Raising a lower bound a few operators at a time: one C–C σ bond and one C–H σ bond of the molecule CCN=O with its C1–C2 bond stretched to 1.75 Å

The molecule C₂H₅NO (SMILES CCN=O, with its heavy atoms numbered from the left), with its C1–C2 bond stretched from 1.52 to 1.75 Å. Bond lengths in Å: C1–H5 1.09. We keep 4 electrons in 4 localized RHF/cc-pVDZ orbitals, and freeze the other 28. Filled in the mean field: 1 = σ(C1–H5), 2 = σ(C1–C2). Empty: 3 = σ*(C1–C2), 4 = σ*(C1–H5).

Let a_p and b_p remove an up and a down electron from orbital p, and E_pq = a_p†a_q + b_p†b_q. Then H = Σ h_pq E_pq + ½ Σ (pq|rs) (E_pq E_rs − δ_qr E_ps) is defined by these rounded integrals, with h_pq = h_qp and (pq|rs) = (qp|rs) = (rs|pq). Any others are set to zero. That can drop small repulsion integrals, apart from their mean field, which we add to h. With that and the rounding, this H is only a model of the active space. Energies are in millihartree.
h11 = −2109, h22 = −1971, h33 = −1358, h44 = −1238, h12 = −123, h13 = −54, h14 = −147, h23 = −172, h24 = −45, h34 = −38
(11|11) = 696, (11|22) = 378, (11|33) = 399, (11|44) = 633, (22|22) = 618, (22|33) = 572, (22|44) = 381, (33|33) = 578, (33|44) = 404, (44|44) = 629
(12|12) = 15, (13|13) = 20, (14|14) = 152, (23|23) = 153, (24|24) = 15, (34|34) = 21
(11|12) = 13, (11|13) = 5, (11|23) = 100, (11|24) = 25, (11|34) = 11, (22|12) = 22, (22|13) = 28, (22|14) = 79, (22|23) = −13, (22|24) = 4, (22|34) = 8, (33|12) = 16, (33|13) = 21, (33|14) = 92, (33|34) = 2, (44|12) = 8, (44|14) = −7, (44|23) = 105, (44|24) = 18, (44|34) = 4
(12|13) = 16, (12|14) = 10, (12|23) = 7, (12|24) = 12, (12|34) = 14, (13|14) = 7, (13|24) = 12, (13|34) = 17, (14|23) = 40, (14|24) = −6, (14|34) = −6, (23|24) = 4, (23|34) = −4, (24|34) = 16

E₀ is the lowest energy of this finite-basis H for 4 electrons with total spin 0. ⟨H⟩ is linear in the moments γ_pq = ⟨E_pq⟩ and Γ(pq|rs) = ⟨E_pq E_rs⟩ − δ_qr γ_ps, the spin-free one- and two-electron reduced density matrices (RDMs). As H is real, we can take the state to be real, with γ_pq = γ_qp and Γ(pq|rs) = Γ(rs|pq) = Γ(qp|sr). Minimizing ⟨H⟩ over all values of the moments that meet a chosen set of necessary conditions is a semidefinite program, and gives a lower bound (the variational 2-RDM method, or bootstrap).

Our operators are the excitations E_pq, the triplet excitations M_pq = √6 b_p†a_q, the singlet pairs S_pq = b_q a_p + b_p a_q, the triplet pairs T_pq = √6 a_q a_p, the hole pairs S† and T†, and c_p = √2 a_p and c†. The square roots only clear fractions. Averaging a state over all directions of its spin leaves γ and Γ unchanged, so we always do so, for trial states too. Then γ and Γ determine the averages of our operators' products. Normal ordering gives
⟨E_pq†E_rs⟩ = δ_pr γ_qs + Γ(qp|rs)
⟨M_pq†M_rs⟩ = 3δ_pr γ_qs − Γ(qp|rs) − 2Γ(qs|rp)
⟨S_pq†S_rs⟩ = Γ(pr|qs) + Γ(ps|qr)
⟨T_pq†T_rs⟩ = Γ(pr|qs) − Γ(ps|qr)
For holes, add 2δ_pq w_rs + 2δ_rs w_pq − δ_ps w_rq − δ_rq w_ps to each Γ(pq|rs), where w = δ − γ.

The N-representability conditions that we impose are:
- Sum rules, two for the number of electrons and one for the total spin: Σ γ_pp = 4, Σ_r Γ(pq|rr) = 3γ_pq and Σ_r Γ(pr|rq) = 0.
- Box bounds: 0 ≤ γ_pp ≤ 2, 0 ≤ Γ(pp|qq) ≤ 4, and any other γ is within ±1 and Γ within ±2.
- ⟨A†A⟩ ≥ 0 for each single operator A above.
- The square O†O has ⟨O†O⟩ ≥ 0 for every real combination O of the operators in a chosen basis, so that their moment matrix ⟨A†B⟩ is positive semidefinite. It has a block for each type of operator, and the constant 1 counts as type E. Complete blocks give the P (S, T), Q (S†, T†) and G (E, M) conditions.

This H is small enough to diagonalize, so we do that first. To make a trial state, we take the main kets of the exact lowest state, and optimize and round their amplitudes. This trial state, which we don't normalize, gives an upper bound. In its kets, pq creates the singlet pair a_p†b_q† + a_q†b_p†, and pp creates a_p†b_p†.
ψ = 500|11 22⟩ − 59|11 33⟩ − 44|22 44⟩ + 6|12 34⟩ + 6|33 44⟩ − 5|14 23⟩ − 5|22 33⟩ − 4|12 44⟩ − 3|11 44⟩ − 3|12 33⟩
Its energy is U ≈ −5398.640, and its correlation energy, counted from its first ket, is 35. The orbitals hold 1.98, 1.97, 0.03 and 0.02 electrons. By the gap we mean U minus the lower bound, and by a gain or loss a rise or fall of the lower bound. We also solve with complete blocks beforehand, and use that bound and E₀ to judge our progress and decide when to stop.

We start with the operators that act only within orbitals {1, 4} or {2, 3}:
Complete blocks: c, c†
Block E: 1, E11, E14, E22, E23, E32, E33, E41, E44
Block M: M11, M14, M22, M23, M32, M33, M41, M44
Block S: all but S12, S13, S24 and S34
Block S†: all but S12†, S13†, S24† and S34†
Block T: T14, T23
Block T†: T14†, T23†
The bound is then −6211.

At each step we look for single operators or small groups that would rule out the current minimizer, and shortlist them, mainly by cheap estimates that use ψ. We try each candidate by solving again, and keep the one that raises the bound most per operator. Those that we show or work through are picked afterwards: the winner, and a sample that favours large gains and violations. Choices are made before rounding, and ties or very near ties are broken arbitrarily. Gains, losses and computed bounds follow from the rounded gaps, so a very small gain or loss shows as zero. Moments, matrix entries, weights and other diagnostics are each rounded from unrounded values, so they can disagree in the last digits, or show as zero when small. Numbers are computed in floating point unless they are called proved. Proved bounds are rounded outwards, and the windows between them come from the printed numbers, as do percentages. By the minimizer we mean the optimal moments, taken near their analytic centre if they aren't unique.

The dual solution is a certificate: it writes ⟨H⟩ as the bound plus nonnegative terms, such as weighted squares. A term's slack is its value in ψ, so the slacks add up to the gap and show where the bound, or ψ, falls short. In a tight certificate, an operator's square can therefore have a large weight only if the operator nearly annihilates ψ. A certificate's split into squares isn't unique, so squares that we quote in different places can come from different splits. In tables, O combines the new operators, and perhaps some already in the basis, so that its square has a negative average at the minimizer.

Step 1. The gap is 812. We try 34 candidates, and show 10.
Slack in each block or other part of the certificate, leaving out any that rounds to zero: box bounds 804, E 1, M 2, S 1, S† 1, c† 3.
The off-diagonal moments that lower the minimizer's energy most, relative to ψ, are Γ(13|22) = −2 (0.00 in ψ; coefficient 56 in ⟨H⟩, counting every term with this moment), Γ(11|24) = −2 (0.00 in ψ; coefficient 50 in ⟨H⟩) and Γ(12|22) = −2 (0.00 in ψ; coefficient 44 in ⟨H⟩).
add | O | ⟨O†O⟩ | in ψ | gain
E12 | E12 − 0.7 E11 + 0.7 E22 | −5.6 | 0.06 | 239
E13 | E13 + 0.7 E23 − 0.7 E44 | −5.6 | 0.03 | 257
M12 | M12 − 0.7 M22 + 0.7 M44 | −17 | 0.1 | 353
M13 | M13 − M14 | −12 | 0.1 | 233
M21 | M21 − 0.7 M22 + 0.7 M44 | −17 | 0.1 | 347
M24 | M24 − 0.7 M11 − 0.7 M44 | −17 | <0.1 | 256
M34 | M34 − 0.7 M11 + 0.7 M44 | −17 | 0.1 | 305
M42 | M11 − M42 + M44 | −18 | 5.9 | 200
S34 | S14 − S34 | −8.0 | <0.01 | 299
S12† | S12† + S22† | −8.0 | 0.05 | 275
We keep M12, which moves an electron from σ(C1–C2) to σ(C1–H5) and flips its spin. Since M12 puts an electron into the nearly full σ(C1–H5), it nearly annihilates ψ, and its square averages to only 0.047 there. The new certificate has M12 in the square of M12 − 0.14 M14 − 0.14 M32 − 0.07 M22 + …, with weight 72, and its cross terms with M12 supply 41 of the coefficient 50 of Γ(11|24) in ⟨H⟩.

Step 2. The gap is 459. We try 29 candidates, and show 13.
Slack by part: box bounds 420, E 4, M 19, S 2, c 5, c† 9.
(a) The minimizer has Γ(13|41) = −2 (0.00 in ψ; coefficient 14 in ⟨H⟩), γ33 = 0.05, γ34 = 0.01, γ44 = 0.06, Γ(13|31) = −0.05 and Γ(14|41) = 0. For O = E13 + E14,
⟨O†O⟩ = [γ33 + Γ(13|31)] + [γ44 + Γ(14|41)] + 2[γ34 + Γ(13|41)] = 0.00 + 0.06 − 3.98 = −3.92, against 0.02 in ψ.
Adding E13 would constrain Γ(13|33), Γ(13|44), Γ(13|14) and Γ(13|41), whose box-bound terms have slack 64 + 32 + 28 + 27 = 151. It gains 196.
(b) The minimizer has Γ(13|14) = −2 (0.00 in ψ; coefficient 14 in ⟨H⟩), Γ(13|44) = 2 (0.00 in ψ; coefficient 0 in ⟨H⟩), γ11 = 1.94, Γ(14|44) = 0.00 and Γ(44|44) = 0.06. For O = E14 + E31 − E44,
⟨O†O⟩ = [γ44 + Γ(14|41)] + [γ11 + Γ(13|31)] + [γ44 + Γ(44|44)] + 2Γ(13|14) − 2Γ(14|44) − 2Γ(13|44) = 0.06 + 1.89 + 0.12 − 4.00 + 0.00 − 4.00 = −5.93, against 2.0 in ψ.
Adding E31 would constrain Γ(13|33), Γ(13|44), Γ(13|14) and Γ(13|41), whose box-bound terms have slack 64 + 32 + 28 + 27 = 151. It gains 126.
Gains from other candidates: E21 → 27; E34 → 146; E42 → 119; M13 → 194; M24 → 179; M34 → 211; M43 → 190; S13 → 178; S34 → 172; S34† → 128; T13† → 20.
We keep M34, which moves an electron from σ*(C1–H5) to σ*(C1–C2) and flips its spin. Since M34 takes an electron from the nearly empty σ*(C1–H5), it nearly annihilates ψ, and its square averages to only 0.047 there. The new certificate has M34 in the square of M12 − 0.7 M34 − 0.34 M14 + 0.12 M22 + …, with weight 39, and its cross terms with M34 supply 6.3 of the coefficient 16 of Γ(22|34) in ⟨H⟩.

Step 3. The gap is 247.5. We try 35 candidates, and show 15.
Slack by part: box bounds 224, single operators 1, E 3, M 13, S 1, S† 1, c 1, c† 4.
Terms with most slack, taking at most one from each block: 32(2 − Γ(11|13)) has 64; 24(2 + Γ(24|44)) has 49; 14(2 + Γ(13|14)) has 28.
(a) The minimizer has Γ(13|33) = −1.90 (0.00 in ψ; coefficient 42 in ⟨H⟩), γ33 = 0.05, Γ(13|31) = −0.05 and Γ(33|33) = 0.05. For O = E13 + E33,
⟨O†O⟩ = [γ33 + Γ(13|31)] + [γ33 + Γ(33|33)] + 2Γ(13|33) = 0.00 + 0.10 − 3.80 = −3.70, against 0.06 in ψ.
Adding E13 would constrain Γ(11|13) and Γ(13|14), whose box-bound terms have slack 64 + 28 = 92. It gains 121.9.
(b) The minimizer has Γ(11|33) = 0.09. For O = S13 + S33,
⟨O†O⟩ = [Γ(11|33) + Γ(13|31)] + 2Γ(33|33) + 4Γ(13|33) = 0.04 + 0.10 − 7.60 = −7.46, against 0.08 in ψ.
Adding S13 would constrain Γ(11|13), whose box-bound term has slack 64. It gains 83.2.
(c) The minimizer has Γ(11|13) = 2 (0.00 in ψ; coefficient 10 in ⟨H⟩), γ11 = 1.96, γ13 = −0.06 and Γ(11|11) = 1.96. For O = M11 + M13,
⟨O†O⟩ = [3γ11 − 3Γ(11|11)] + [3γ33 − 2Γ(11|33) − Γ(13|31)] + 2[3γ13 − 3Γ(11|13)] = 0.00 + 0.02 − 12.36 = −12.34, against less than 0.1 in ψ.
Adding M13 would constrain Γ(11|13), Γ(13|14) and Γ(14|43), whose box-bound terms have slack 64 + 28 + 4 = 96. It gains 122.3.
Gains from other candidates: E24 → 127.1; E34 → 17.9; M21 → 12.8; M24 → 127.5; M31 → 97.4; M42 → 106.0; S24 → 82.7; S24† → 78.0; T12 → 10.5; T24 → 26.0; T24† → 24.9; T34† → 10.5.
We keep M24, which moves an electron from σ*(C1–H5) to σ(C1–C2) and flips its spin.

Step 4. The gap is 120.0. We try 29 candidates, and show 7.
Off the diagonal, the energy is lowered most by Γ(13|33) = −1.85 (0.00 in ψ; coefficient 42 in ⟨H⟩), Γ(13|22) = −1.36 (0.00 in ψ; coefficient 56 in ⟨H⟩), Γ(13|14) = −2 (0.00 in ψ; coefficient 14 in ⟨H⟩) and Γ(14|14) = −0.28 (−0.17 in ψ; coefficient 152 in ⟨H⟩).
The minimizer has Γ(11|13) = 2 (0.00 in ψ; coefficient 10 in ⟨H⟩) and Γ(13|14) = −2 (0.00 in ψ; coefficient 14 in ⟨H⟩). For A = M11, B = M14 and C = M31,
⟨A†A⟩ = 3γ11 − 3Γ(11|11) = 0
⟨A†B⟩ = 3γ14 − 3Γ(11|14) = 0.00, ⟨B†B⟩ = 3γ44 − 2Γ(11|44) − Γ(14|41) = 0.14
⟨A†C⟩ = −3Γ(11|13) = −6, ⟨B†C⟩ = −3Γ(13|14) = 6, ⟨C†C⟩ = 3γ11 − 2Γ(11|33) − Γ(13|31) = 5.72
So O = A − B + C has ⟨O†O⟩ = −18, against 5.9 in ψ.
Adding M31 would constrain Γ(11|13), Γ(13|14) and Γ(14|43), whose box-bound terms have slack 64 + 28 + 4 = 96. It gains 95.7.
Other candidates:
add | O | ⟨O†O⟩ | in ψ | gain
E13 | E13 + E33 | −3.6 | 0.06 | 103.2
M13 | M11 + M13 | −12 | <0.1 | 105.3
S13 | S13 + S33 | −7.2 | 0.08 | 64.6
S13† | S11† − S13† | −8.1 | 0.05 | 65.1
T12 | T23 − 0.4 T12 | −1.6 | 0.94 | 4.5
T34† | T14† − 0.4 T34† | −1.6 | 0.94 | 4.5
We keep M13, which moves an electron from σ*(C1–C2) to σ(C1–H5) and flips its spin.

If a square averages to −v at the minimizer, forcing it up to zero should raise the bound by about kv²/2, where k is its stiffness. A new operator often gains more than that, since it allows other squares too. One extra solve gives the stiffness of every square: 1/k = gᵀ(∇²Φ)⁻¹g, where g is the gradient of that average with respect to the independent moments, and Φ = −μ Σ log det is the interior-point solver's barrier, summed over the blocks and scalar inequalities, at the central path's point with μ = gap/200. These estimates can be a poor guide, so we leave them out at steps where box bounds account for much of the gap.

Step 5. The gap is 14.68. We try 28 candidates, and show 7.
Terms with most slack: the square of M12 − 0.79 M24 − 0.71 M34 + 0.49 M13 + … with weight 29 has 6.6; the square of E14 + 0.81 E23 − 0.46 E22 + 1.02 + … with weight 154 has 1.7.
Off the diagonal, the energy is lowered most by Γ(14|14) = −0.25 (−0.17 in ψ; coefficient 152 in ⟨H⟩), Γ(13|22) = −0.16 (0.00 in ψ; coefficient 56 in ⟨H⟩) and γ12 = 0.037 (0.003 in ψ; coefficient −246 in ⟨H⟩).
The minimizer has Γ(12|14) = −0.13 (0.00 in ψ; coefficient 20 in ⟨H⟩), γ11 = 1.96, γ44 = 0.04, Γ(11|22) = 3.88, Γ(11|44) = 0.00, Γ(12|21) = −1.94 and Γ(14|41) = 0.00. For O = M14 − M21,
⟨O†O⟩ = [3γ44 − 2Γ(11|44) − Γ(14|41)] + [3γ11 − 2Γ(11|22) − Γ(12|21)] + 6Γ(12|14) = 0.12 + 0.06 − 0.78 = −0.60, against 0.13 in ψ.
Adding M21 would give the enlarged matrix the lowest eigenvalue −0.38, whose eigenvector's square has stiffness 37, which suggests a gain of 2.7. It gains 6.44.
Other candidates:
add | lowest eigenvector of the enlarged matrix | eigenvalue −v | eigenvector's square in ψ | k | kv²/2 | gain
E12 | 0.8 E12 + 0.4 E22 − 0.4 E11 − 0.3 E44 + … | −0.047 | 0.024 | 3500 | 3.9 | 3.46
M43 | 0.7 M14 + 0.7 M43 + 0.2 M34 + 0.09 M23 + … | −0.34 | 0.040 | 24 | 1.4 | 3.25
S34 | 0.7 S34 − 0.4 S23 + 0.4 S44 − 0.3 S14 + … | −0.030 | 0.014 | 5100 | 2.3 | 2.03
S12† | 0.8 S12† − 0.5 S11† + 0.2 S22† + 0.2 S23† + … | −0.065 | 0.024 | 1900 | 4.0 | 4.38
S24† | 0.7 S11† + 0.7 S24† + 0.09 S14† + 0.07 S44† + … | −0.24 | 0.014 | 67 | 1.9 | 3.15
T12 | 0.8 T23 − 0.6 T14 − 0.05 T12 | −0.017 | 0.020 | 2100 | 0.30 | 0.73
We keep M21, which moves an electron from σ(C1–H5) to σ(C1–C2) and flips its spin. The new certificate has M21 in the square of M23 − 0.91 M12 − 0.88 M21 + 0.64 M22 + …, with weight 18, and its cross terms with M21 supply −62 of the coefficient −246 of γ12 in ⟨H⟩.

Step 6. The gap is 8.24. We try 29 candidates, and show 7.
Slack by part: E 1.0, M 6.7, S 0.1, S† 0.4.
Terms with most slack: the square of M24 − 0.98 M13 + 0.69 M34 − 0.58 M12 + … with weight 19 has 3.4.
(a) The minimizer has γ13 = −0.05 (0.00 in ψ; coefficient −108 in ⟨H⟩). For A = S13†, B = S11† and C = S44†,
⟨A†A⟩ = 2 − γ11 − γ33 + Γ(11|33) + Γ(13|31) = 0.009
⟨A†B⟩ = −2γ13 + 2Γ(11|13) = −0.005, ⟨B†B⟩ = 4 − 4γ11 + 2Γ(11|11) = 0.048
⟨A†C⟩ = 2Γ(14|34) = 0.178, ⟨B†C⟩ = 2Γ(14|14) = −0.415, ⟨C†C⟩ = 4 − 4γ44 + 2Γ(44|44) = 3.95
So O = A − 0.9B − 0.14C has ⟨O†O⟩ = −0.020, against 0.030 in ψ.
Adding S13† would give eigenvalue −0.020 and stiffness 3800, so we expect 0.76. It gains 1.03.
(b) The minimizer has Γ(23|24) = −0.13 (0.00 in ψ; coefficient 8 in ⟨H⟩) and Γ(12|34) = −0.033 (−0.014 in ψ; coefficient 28 in ⟨H⟩). For A = M23, B = M14, C = M32 and D = M42,
⟨A†A⟩ = 3γ33 − 2Γ(22|33) − Γ(23|32) = 0.105
⟨A†B⟩ = −2Γ(12|34) − Γ(14|32) = 0.045, ⟨B†B⟩ = 3γ44 − 2Γ(11|44) − Γ(14|41) = 0.07
⟨A†C⟩ = −3Γ(23|23) = 0.76, ⟨B†C⟩ = −2Γ(13|24) − Γ(14|23) = 0.20, ⟨C†C⟩ = 3γ22 − 2Γ(22|33) − Γ(23|32) = 5.89
⟨A†D⟩ = −3Γ(23|24) = 0.38, ⟨B†D⟩ = −3Γ(14|24) = −0.27, ⟨C†D⟩ = −2Γ(22|34) − Γ(23|42) = −0.04, ⟨D†D⟩ = 3γ22 − 2Γ(22|44) − Γ(24|42) = 5.86
So O = A − 0.4B − 0.1C − 0.1D has ⟨O†O⟩ = −0.037, against 0.060 in ψ.
Adding M42 would give eigenvalue −0.053 and stiffness 610, so we expect 0.86. It gains 1.76.
Gains from other candidates: E12 → 0.31; E43 → 0.88; M43 → 1.43; S13 → 0.74; S34† → 1.28.
We keep M42, which moves an electron from σ(C1–C2) to σ*(C1–H5) and flips its spin.

Step 7. The gap is 6.48. We try 30 candidates, and show 8.
add | eigenvector | −v | in ψ | k | kv²/2 | gain
E12 | 0.6 E12 − 0.5 E14 − 0.4 E44 + 0.3 E22 + … | −0.0076 | 0.0066 | 8300 | 0.24 | 0.49
E31 | 0.8 E14 + 0.3 E33 + 0.3 E22 + 0.07 E31 + … | −0.011 | 0.011 | 12000 | 0.73 | 1.35
E34 | 0.6 E34 − 0.4 E33 + 0.4 E11 − 0.3 E22 + … | −0.014 | 0.010 | 2300 | 0.23 | 0.78
M31 | 0.6 M14 + 0.4 M11 − 0.4 M33 − 0.1 M31 + … | −0.053 | 0.046 | 670 | 0.94 | 1.66
M43 | 0.7 M14 + 0.7 M43 + 0.2 M34 − 0.1 M44 + … | −0.17 | 0.042 | 28 | 0.40 | 1.03
S13 | 0.7 S44 − 0.7 S13 − 0.05 S33 + 0.04 S11 + … | −0.12 | 0.015 | 51 | 0.37 | 0.49
S13† | 0.7 S13† − 0.6 S11† + 0.3 S14† − 0.2 S22† + … | −0.022 | 0.021 | 2400 | 0.58 | 0.87
T24 | 0.7 T23 + 0.5 T14 − 0.5 T24 | −0.015 | 0.011 | 1500 | 0.17 | 0.39
We keep M31, which moves an electron from σ(C1–H5) to σ*(C1–C2) and flips its spin.

Step 8. The gap is 4.82. We try 29 candidates, and show 9.
Slack by part: E 0.66, M 3.69, S 0.16, S† 0.27, T 0.02, T† 0.02.
Off the diagonal, the energy is lowered most by γ23 = 0.008 (0.000 in ψ; coefficient −344 in ⟨H⟩), Γ(14|23) = −0.093 (−0.063 in ψ; coefficient 80 in ⟨H⟩), Γ(23|23) = −0.246 (−0.233 in ψ; coefficient 153 in ⟨H⟩) and Γ(13|22) = −0.033 (0.000 in ψ; coefficient 56 in ⟨H⟩).
add | eigenvector | −v | in ψ | k | kv²/2 | gain
E13 | 0.6 E13 − 0.5 E44 + 0.4 E22 + 0.4 E33 + … | −0.010 | 0.0014 | 7900 | 0.40 | 0.58
E34 | 0.6 E23 − 0.6 E34 + 0.3 E14 + 0.2 E33 + … | −0.010 | 0.011 | 11000 | 0.55 | 0.65
E43 | 0.7 E14 − 0.7 E43 + 0.06 E41 + 0.03 E32 + … | −0.086 | 0.013 | 330 | 1.2 | 0.86
M43 | 0.7 M14 + 0.7 M43 + 0.1 M34 − 0.05 M41 + … | −0.26 | 0.038 | 37 | 1.3 | 1.00
S13 | 0.7 S44 − 0.7 S13 + 0.06 S11 + … | −0.19 | 0.014 | 78 | 1.4 | 0.83
S13† | 0.7 S13† − 0.6 S11† − 0.3 S22† + 0.2 S23† + … | −0.019 | 0.017 | 3800 | 0.69 | 0.59
T13, T24, T34 | 0.7 T14 − 0.5 T24 − 0.3 T13 − 0.3 T34 + … | −0.019 | 0.010 | 3300 | 0.60 | 1.21
T24 | 0.8 T14 + 0.4 T23 − 0.4 T24 | −0.0062 | 0.0054 | 6800 | 0.13 | 0.20
T34 | 0.9 T14 − 0.4 T34 − 0.2 T23 | −0.0092 | 0.0018 | 4400 | 0.19 | 0.30
We keep M43, which moves an electron from σ*(C1–C2) to σ*(C1–H5) and flips its spin.

Step 9. The gap is 3.82. We try 29 candidates, and show 10.
Terms with most slack: the square of M14 − 0.53 M12 − 0.47 M21 − 0.42 M11 + … with weight 28 has 0.9; the square of S14 + 0.21 S23 + 0.09 S44 + 0.05 S33 + … with weight 167 has 0.32; the square of E22 + 0.98 E33 − 0.39 E23 − 1.99 + … with weight 378 has 0.29.
add | eigenvector | −v | in ψ | k | kv²/2 | gain
E12, E21 | 0.5 E12 + 0.4 E22 − 0.4 E11 − 0.4 E44 + … | −0.0048 | 0.0057 | 58000 | 0.67 | 0.74
E12, E21, E34, E43 | 0.5 E12 − 0.5 E34 − 0.5 E21 + 0.4 E43 + … | −0.024 | 0.0065 | 4900 | 1.4 | 2.18
E12, E43 | 0.7 E12 + 0.6 E43 − 0.2 E44 + 0.2 E22 + … | −0.013 | 0.0078 | 6400 | 0.54 | 0.63
E42 | 0.9 E14 − 0.5 E23 + 0.06 E41 − 0.023 E42 + … | −0.0010 | 0.00070 | 220000 | 0.11 | 0.20
S24 | S14 − 0.3 S24 + 0.06 S23 − 0.04 S44 + … | −0.0012 | 0.0024 | 48000 | 0.03 | 0.10
S13† | 0.9 S23† + 0.4 S13† + 0.3 S14† + 0.09 S22† + … | −0.0016 | 0.0025 | 78000 | 0.10 | 0.15
T13, T24 | 0.6 T14 − 0.5 T24 + 0.4 T23 − 0.4 T13 | −0.013 | 0.013 | 8700 | 0.74 | 0.87
T24 | 0.9 T14 − 0.3 T24 + 0.2 T23 | −0.0040 | 0.0032 | 18000 | 0.14 | 0.20
T13†, T24† | 0.6 T23† + 0.5 T13† + 0.4 T14† + 0.4 T24† | −0.013 | 0.013 | 8700 | 0.74 | 0.87
T24† | 0.8 T14† + 0.6 T23† + 0.2 T24† | −0.0015 | 0.0020 | 16000 | 0.02 | 0.01
We keep E12, E21, E34 and E43. The new certificate has E21 in the square of E22 + 0.98 E33 − 0.27 E21 − 0.022 E41 − 1.98 + …, with weight 285, and its cross terms with E21 supply 3.3 of the coefficient 20 of Γ(12|41) in ⟨H⟩.

Step 10. The gap is 1.635. We try 25 candidates, and show 9.
Terms with most slack: the square of E22 + 0.97 E33 − 0.36 E14 − 1.97 + … with weight 253 has 0.41; the square of M22 + 0.77 M11 + 0.72 M33 − 0.54 M14 + … with weight 65 has 0.29.
(a) The minimizer has Γ(11|44) = 0.0007 (0.0018 in ψ). For A = T14, B = T34 and C = T13,
⟨A†A⟩ = Γ(11|44) − Γ(14|41) = 0.00006
⟨A†B⟩ = Γ(13|44) − Γ(14|43) = 0.00112, ⟨B†B⟩ = Γ(33|44) − Γ(34|43) = 0.0071
⟨A†C⟩ = Γ(11|34) − Γ(13|41) = −0.0030, ⟨B†C⟩ = Γ(13|34) − Γ(14|33) = 0.002, ⟨C†C⟩ = Γ(11|33) − Γ(13|31) = 0.09
So O = A − 0.2B + 0.04C has ⟨O†O⟩ = −0.00023, against 0.0015 in ψ.
Adding T13 and T34 would give eigenvalue −0.00025 and stiffness 82000, so we expect 0.003. They gain 0.008, and separately they gain 0.002 and 0.006.
(b) The minimizer has Γ(23|24) = −0.017 (0.000 in ψ; coefficient 8 in ⟨H⟩) and Γ(23|42) = −0.0014 (0.0004 in ψ; coefficient 8 in ⟨H⟩). For A = E23, B = E24 and C = E32,
⟨A†A⟩ = γ33 + Γ(23|32) = 0.0317
⟨A†B⟩ = γ34 + Γ(23|42) = −0.0034, ⟨B†B⟩ = γ44 + Γ(24|42) = 0.0026
⟨A†C⟩ = Γ(23|23) = −0.240, ⟨B†C⟩ = Γ(23|24) = −0.017, ⟨C†C⟩ = γ22 + Γ(23|32) = 1.97
So O = A + B + 0.13C has ⟨O†O⟩ = −0.0060, against 0.0018 in ψ.
Adding E24 would give eigenvalue −0.0042 and stiffness 12000, so we expect 0.11. It gains 0.120.
Gains from other candidates: E13 → 0.108; E31 → 0.038; E42 → 0.104; S34 → 0.065; S12† and S34† → 0.127; S13† → 0.041; T12† → 0.006.
We keep E24, which moves an electron from σ*(C1–H5) to σ(C1–C2).

Step 11. The gap is 1.515. We try 22 candidates, and show 11.
(a) The minimizer has Γ(13|41) = −0.0024 (0.0005 in ψ; coefficient 14 in ⟨H⟩) and Γ(13|14) = −0.017 (0.000 in ψ; coefficient 14 in ⟨H⟩). For A = E13, B = E14 and C = E41,
⟨A†A⟩ = γ33 + Γ(13|31) = 0.0019
⟨A†B⟩ = γ34 + Γ(13|41) = −0.0043, ⟨B†B⟩ = γ44 + Γ(14|41) = 0.019
⟨A†C⟩ = Γ(13|14) = −0.017, ⟨B†C⟩ = Γ(14|14) = −0.181, ⟨C†C⟩ = γ11 + Γ(14|41) = 1.98
So O = A + 0.9B + 0.1C has ⟨O†O⟩ = −0.0066, against 0.0024 in ψ.
Adding E13 would give eigenvalue −0.0050 and stiffness 19000, so we expect 0.24. It gains 0.270.
(b) The minimizer has Γ(13|41) = −0.0024 (0.0005 in ψ; coefficient 14 in ⟨H⟩) and Γ(11|34) = −0.0033 (−0.0009 in ψ; coefficient 22 in ⟨H⟩). For A = S14†, B = S23† and C = S13†,
⟨A†A⟩ = 2 − γ11 − γ44 + Γ(11|44) + Γ(14|41) = 0.0020
⟨A†B⟩ = Γ(12|43) + Γ(13|42) = −0.0019, ⟨B†B⟩ = 2 − γ22 − γ33 + Γ(22|33) + Γ(23|32) = 0.0019
⟨A†C⟩ = −γ34 + Γ(11|34) + Γ(13|41) = −0.0039, ⟨B†C⟩ = −γ12 + Γ(12|33) + Γ(13|32) = −0.0026, ⟨C†C⟩ = 2 − γ11 − γ33 + Γ(11|33) + Γ(13|31) = 0.016
So O = A + 0.9B + 0.4C has ⟨O†O⟩ = −0.0023, against 0.0040 in ψ.
Adding S13† would give eigenvalue −0.0013 and stiffness 38000, so we expect 0.032. It gains 0.058.
(c) For A = S12† and B = S34†,
⟨A†A⟩ = 2 − γ11 − γ22 + Γ(11|22) + Γ(12|21) = 0.00358
⟨A†B⟩ = Γ(13|24) + Γ(14|23) = −0.0873, ⟨B†B⟩ = 2 − γ33 − γ44 + Γ(33|44) + Γ(34|43) = 1.95
So O = A + 0.04B has ⟨O†O⟩ = −0.00028, against 0.00068 in ψ.
Adding S12† and S34† would give eigenvalue −0.0030 and stiffness 9000, so we expect 0.041. They gain 0.101, and separately they gain 0.022 and 0.016.
Gains from other candidates: E31 → 0.045; S12 → 0.015; S12 and S34 → 0.134; S13 → 0.039; S34 → 0.045; S12† → 0.022; S34† → 0.016; T24 and T34 → 0.033.
We keep E13, which moves an electron from σ*(C1–C2) to σ(C1–H5).

With 14 operators added, the bound is −5399.885 and the gap is 1.245. We stop here, because little is left to gain in this way.

To judge what completing one block would gain, we can add up kv²/2 over the negative eigenvectors that it would have at the last minimizer:
block | lowest eigenvalue | Σ kv²/2 | gain
E | −0.0010 | 0.086 | 0.142
S | −0.0023 | 0.054 | 0.059
S† | −0.0019 | 0.017 | 0.033
T | −0.00081 | 0.026 | 0.049
T† | −0.00081 | 0.026 | 0.049
Completing every block, which gives all of P, Q and G, would leave a gap of 1.056. Adding the T1 and T2 conditions as well, ⟨O†O + OO†⟩ ≥ 0 for every cubic O, would leave 0.117.

Every eigenstate is also stationary, with ⟨[H, E_pq]⟩ = 0, which is linear in the same moments.
This is what the most violated of these conditions would have gained at step 2, where the gap was 459 and our choice gained 211:
condition | value at the minimizer | gain
⟨[H, E12]⟩ = 0 | 676 | 14
⟨[H, E13]⟩ = 0 | 2032 | 144
⟨[H, E23]⟩ = 0 | −77 | 1
⟨[H, E24]⟩ = 0 | 2582 | 128
⟨[H, E34]⟩ = 0 | 98 | 0
Imposing them for all p and q gains 299 at that step, 0.014 with the final basis, and 0.000 with complete blocks.

The sum-of-squares certificate for the conditions that we chose, rounded to rational numbers and verified in exact arithmetic, proves E₀ ≥ −5399.885. These are some of its main squares:
weight | operator | slack
396 | E14 + 0.13 E23 + 0.1 E13 + 0.1 E41 + … | 0.11
353 | E22 + 0.98 E33 + 0.31 E12 − 2 + … | 0.47
299 | E23 + 0.12 E32 + 0.11 E24 + 0.08 E12 + … | 0.10
100 | M14 − 0.43 M33 − 0.41 M22 + 0.15 M23 + … | 0.12
73 | M23 + 0.67 M33 + 0.65 M22 − 0.12 M32 + … | 0.13
38 | S11† + 0.45 S22† + 0.21 S23† + 0.2 S14† + … | 0.03
To see why E14 and E41 go together, note that E14|22 44⟩ = E41|11 22⟩. These kets have amplitudes −44 and 500 in ψ, so they cancel in E14 + 0.088 E41. Its square averages to 0.0021 in ψ, against 0.018 for E14 alone.
The sum E22 + E33 counts the electrons in σ(C1–C2) and σ*(C1–C2) together, and that number fluctuates much less than its parts: its variance is 0.00073 in ψ, against 0.056 for E22 alone.
Note that E23|11 33⟩ = E32|11 22⟩. These kets have amplitudes −59 and 500 in ψ, so they cancel in E23 + 0.12 E32. Its square averages to 0.0021 in ψ, against 0.030 for E23 alone.

With the trial state, we have proved −5399.885 ≤ E₀ ≤ −5398.639, a window of 1.246, or 3.6% of ψ's correlation energy. Our earlier diagonalization gave E₀ ≈ −5398.757, so the lower bound is off by 1.128 and the upper by 0.118.